¹⁴⁰Ce in the g7/2–d5/2–d3/2–h11/2–s1/2 shell model with a quadrupole force

¹⁴⁰Ce is modelled as eight protons outside an inert ¹³²Sn core, in the finite basis of the orbits 0g7/2, 1d5/2, 1d3/2, 0h11/2 and 2s1/2 at ε = 0, 1, 2.4, 2.8 and 3 MeV. They interact only through the force −0.015 MeV·(r₁r₂/b²)² P₂(cos θ₁₂) between distinct nucleons, for oscillator orbitals of length b. Bound the ground-state energy E, the lowest of 646,430 levels.

Bounds are rounded outwards (lower ones down, upper ones up). Gaps come from the printed numbers.

Some diagonal elements of the interaction V, in MeV:
g7/2–g7/2, J = 0, 2, 4, 6: −0.108, −0.050, 0.036, 0.036
g7/2–d5/2, J = 1…6: −0.091, −0.046, 0.017, 0.047, 0.049, −0.039
g7/2–d3/2, J = 2…5: −0.067, 0.032, 0.026, 0.039
d5/2–d5/2, J = 0, 2, 4: −0.104, −0.010, 0.052
d5/2–d3/2, J = 1…4: −0.065, −0.007, 0.074, −0.015
d3/2–d3/2, J = 0, 2: −0.091, 0.054
Between J = 0 pairs in g7/2, d5/2, d3/2, h11/2, s1/2, V ≈ [−0.108, −0.009, −0.098, 0, 0; −0.009, −0.104, −0.032, 0, −0.145; −0.098, −0.032, −0.091, 0, −0.119; 0, 0, 0, −0.155, 0; 0, −0.145, −0.119, 0, 0].

Average over all determinants of (g7/2)⁸. Pair counts times means of the unrounded V are 28·0.0154 for g7/2–g7/2. With Σε = 0, this centroid gives E ≤ 0.44.

H is the sum over 28 pairs of V + (ε₁ + ε₂)/7, whose lowest eigenvalues are at least −0.123 (J = 0⁺), −0.067 (J = 2⁺), 0.009 (J = 4⁺) and 0.026 (J = 6⁺). So E ≥ 28·(−0.123) ≥ −3.45. By Yang's bound one pair state holds at most 8·26/(2·32) = 13/4 pairs, so filling the multiplets gives E ≥ (13/4)·(−0.123) + (65/4)·(−0.067) + (17/2)·0.009 ≥ −1.42.

Minimizing ⟨H⟩ over two-body density matrices that obey necessary conditions gives a lower bound. Coupled to good angular momentum, the matrix has 160 entries. D, Q and G require ⟨O†O⟩ ≥ 0 for O = aa, a†a† and a†a, and T1 and T2 require ⟨O†O + OO†⟩ ≥ 0 for a†a†a† and a†a†a, in blocks labelled by the rank and parity of O. Where a row's optimum clearly violates a block not yet imposed, one is named.
conditions | blocks, largest size | E ≥ | gap | violated eigenvalue | time
D | 17, 9 | −3.4339 | 1353% | G(1⁺): −5.9 | 50 ms
DQ | 34, 9 | −0.2794 | 247% | G(1⁺): −3.0 | 0.1 s
DG | 37, 14 | 0.4202 | 1.1% | – | 0.2 s
DQG | 54, 14 | 0.4202 | 1.1% | – | 0.2 s
+T1 | 81, 37 | 0.4218 | 0.56% | – | 2 s
+T2 | 112, 118 | 0.4229 | 0.18% | – | 20 s
From above, Hartree–Fock (0.1 s) gives 0.4322, seniority 0 (49 states, 70 ms) gives 0.4300 and diagonalization in the better parity sector (323,682 states, 32 s) gives 0.4234. So 0.4229 ≤ E ≤ 0.4234 MeV, with the lower bound from the +T2 row, whose own certificate isn't printed. Gaps to that upper bound are shares of 0.285 MeV, the depth of V's lowest eigenvalue.

Of DQG's 20 G blocks, this matters most. Listed, from unrounded values, are the lowest eigenvalue at the DQ optimum, the MeV lost if the block is dropped, and its squares' value in the trial state.
block | eigenvalue | loss | value
(2⁺) | −3.00 | 0.018 | 0.001

The orbits' occupations (uncertified), and the number of pairs in the fullest J = 0 state, with I the total spin:
optimum | g7/2 | d5/2 | d3/2 | h11/2 | s1/2 | pairs | ⟨I²⟩
DQ | 4.00 | 3.00 | 0.70 | <0.001 | 0.30 | 28.00 | −552.6
DQG | 7.99 | 0.004 | 0.004 | <0.001 | <0.001 | 1.00 | 0.02
+T1 | 7.99 | 0.003 | 0.003 | <0.001 | <0.001 | 1.00 | 0.005
+T2 | 8.00 | 0.002 | 0.003 | <0.001 | <0.001 | 1.00 | 0.006
Hartree–Fock | 8.00 | 0 | 0 | 0 | 0 | 1.00 | 0
seniority 0 | 8.00 | <0.001 | <0.001 | 0 | <0.001 | 1.00 | 0
diagonalization | 8.00 | <0.001 | 0.003 | 0 | <0.001 | 1.00 | 0.0

With ⟨H⟩ ≤ 0.43 added, the last rung proves that the lowest state has, on average, 7.97 to 8.00 nucleons in g7/2, 0.00 to 0.02 in d5/2, 0.00 to 0.02 in d3/2, 0.00 to 0.01 in h11/2 and 0.00 to 0.01 in s1/2.